Bounds on ground-state correlations in the extended Hubbard model on the square lattice of staggered dimers at n = 1

Spin-½ electrons move on an infinite two-dimensional lattice with sites A and B in each cell. Each cell's bonds, with the far end's cell offset in brackets, are of three types:
  α (dimers): A–B, with t = 1, V = 1.5
  β (between dimers): B–A(1,0), B–A(0,1), with t = 0.5, V = 0.75
  γ (between dimers): B–A(1,1), with t = 0.5, V = 0.75
Each site has four bonds.

  H = Σ_bonds [−t T_ij + V q_i q_j] + Σ_sites (U/2) q_i²,

with T_ij = Σ_σ (c†_iσ c_jσ + h.c.) and q_i = n_i − 1. Here U = 10. There is n = 1 electron per site, and e is the ground-state energy per site. What can be proved about ⟨q(A00)²⟩ and ⟨T(A00,B00)⟩ and about other local means, in any ground state averaged over the translations and point symmetries of H? Sites are named by position, so B10 is site B of cell (1,0).

Bounds and proved ranges are rounded outwards (lower ends down, upper ends up). Percentages and ratios come from the printed numbers.

Averaging also over spin rotations and the particle–hole symmetry changes none of the means bounded here. The state's expectation values (moments) have the given density, and obey four more kinds of constraint. Minimizing and maximizing a mean over all symmetric moments that do so is a semidefinite program, whose dual certifies the range.

Positivity: ⟨O†O⟩ ≥ 0 for every O on one bond, and for all linear combinations of the following. Operators are taken from windows: those of radius 0 to 3, counted in bonds, around the site A00 hold 1, 5, 13 and 25 sites. The largest supplies c_i; b_i. That of radius 1 supplies S_i; {n_i, n_i²}; c_i c_i; c†_i c_j; c_i c_j; q_i c_j; S_i c_j; c†_i c_j c_j; S_i S_j; S_i c_l; q_i c_l. Here a pair i, j is a bond; l is two bonds from i; b_iσ = (2n_i,−σ − 1)c_iσ; S is the spin. Adjoints and all spin components are included. Positivity is also imposed for all O on the sites B00 A01 B01 A11. These involve 775 moments and give e ≥ −0.2931.

Energy: a ground state lies below every trial state. Uncorrelated sites, filled at random so as to minimize just the on-site terms, have energy 0. A Hartree–Fock state (local spins up to 0.48, hardly any net spin) gives e ≤ −0.1945. Separate strips holding 7/8 of the bonds, in matrix-product states of bond dimension 120, give e ≤ −0.2593. So the moments' energy is held below −0.2593.

Stationarity: ⟨[H, O]⟩ = 0 for every number-conserving O. A search among O of low degree gave five independent equations with no new moments, raising the bound to −0.2920.

Stability: the state is a ground state of H − μN for some chemical potential μ, so ⟨O†[H − μN, O]⟩ ≥ 0. This is imposed for linear combinations of one-site operators from the window of radius 1. Particle–hole symmetry allows μ = 0, so they may add or remove particles. For Hermitian O it is the sum rule ⟨[O, [H, O]]⟩ ≥ 0:
  O = q(A11) gives ⟨T(A11,B11)⟩ + ⟨T(B01,A11)⟩ + 0.5⟨T(B00,A11)⟩ ≥ 0.

The table has the proved ranges as constraints are added, and then as some are weakened again.
constraints | ⟨q(A00)²⟩ | ⟨T(A00,B00)⟩ | seconds
single bonds and energy | 0.0028 to 0.6696 | −0.689 to 2.000 | <0.1
positivity and energy | 0.0284 to 0.1102 | 0.435 to 1.099 | 3
+ stationarity | 0.0489 to 0.0818 | 0.525 to 0.884 | 3
+ stability | 0.0489 to 0.0818 | 0.525 to 0.884 | 4
all four, with the mean-field ceiling −0.1945 | 0.0330 to 0.1072 | 0.258 to 0.908 | 5
no energy ceiling | 0.0000 to 0.1564 | −0.055 to 0.908 | 4
no energy ceiling and no stability | 0.0000 to 1.0000 | −1.110 to 1.130 | 3
For ⟨q(A00)²⟩, stationarity narrows the range by 60%. With no ceiling it is 4.8 times as wide, and there stability cuts 84% of the range. For ⟨T(A00,B00)⟩, stationarity narrows the range by 46%. With no ceiling it is 2.7 times as wide, and there stability cuts 57% of the range.

With all constraints, and P_ij = c†_i↑ c†_i↓ c_j↓ c_j↑ + h.c., the proved ranges are these, beside uncertified values.
mean | bonds apart | proved range | best trial state | mean field
⟨q(A00)²⟩ | 0 | 0.0489 to 0.0818 | 0.0547 | 0.0424
⟨T(A00,B00)⟩ | 1 | 0.525 to 0.884 | 0.838 | 0.459
⟨T(B00,A10)⟩ | 1 | 0.051 to 0.370 | 0.093 | 0.202
⟨T(B00,A11)⟩ | 1 | 0.005 to 0.430 | 0.117 | 0.202
⟨S(A00)·S(B00)⟩ | 1 | −0.707 to −0.286 | −0.691 | −0.249
⟨S(B00)·S(A11)⟩ | 1 | −0.513 to 0.187 | −0.036 | −0.233
⟨S(B00)·S(A10)⟩ | 1 | −0.392 to 0.131 | −0.036 | −0.233
⟨S(B01)·S(B10)⟩ | 2 | −0.620 to 0.230 | 0.005 | 0.229
⟨S(B00)·S(B11)⟩ | 2 | −0.384 to 0.229 | 0.034 | 0.229
⟨q(B00) q(A11)⟩ | 1 | −0.035 to 0.016 | −0.003 | −0.005
⟨q(A00) q(B00)⟩ | 1 | −0.064 to −0.026 | −0.047 | −0.026
⟨q(B00) q(A10)⟩ | 1 | −0.031 to 0.010 | −0.002 | −0.005
⟨q(B00) q(B10)⟩ | 2 | −0.021 to 0.025 | −0.00004 | −0.0001
⟨q(B00) q(B11)⟩ | 2 | −0.030 to 0.034 | −0.00005 | −0.00006
⟨P(B00,A10)⟩ | 1 | −0.012 to 0.023 | 0.002 | 0.005
⟨P(B00,A11)⟩ | 1 | −0.016 to 0.026 | 0.003 | 0.005

The sign of the spin correlation is antiferromagnetic for ⟨S(A00)·S(B00)⟩, and left open for ⟨S(B00)·S(A11)⟩, ⟨S(B00)·S(A10)⟩, ⟨S(B01)·S(B10)⟩ and ⟨S(B00)·S(B11)⟩. The ranges prove, for instance, ⟨T(A00,B00)⟩ > ⟨T(B00,A10)⟩ and ⟨T(A00,B00)⟩ > ⟨T(B00,A11)⟩. They exclude the mean-field value of ⟨q(A00)²⟩, ⟨T(A00,B00)⟩ and ⟨S(A00)·S(B00)⟩. The energy itself is known to 13% of the 0.2593 gained over the uncorrelated sites: −0.2920 ≤ e ≤ −0.2593.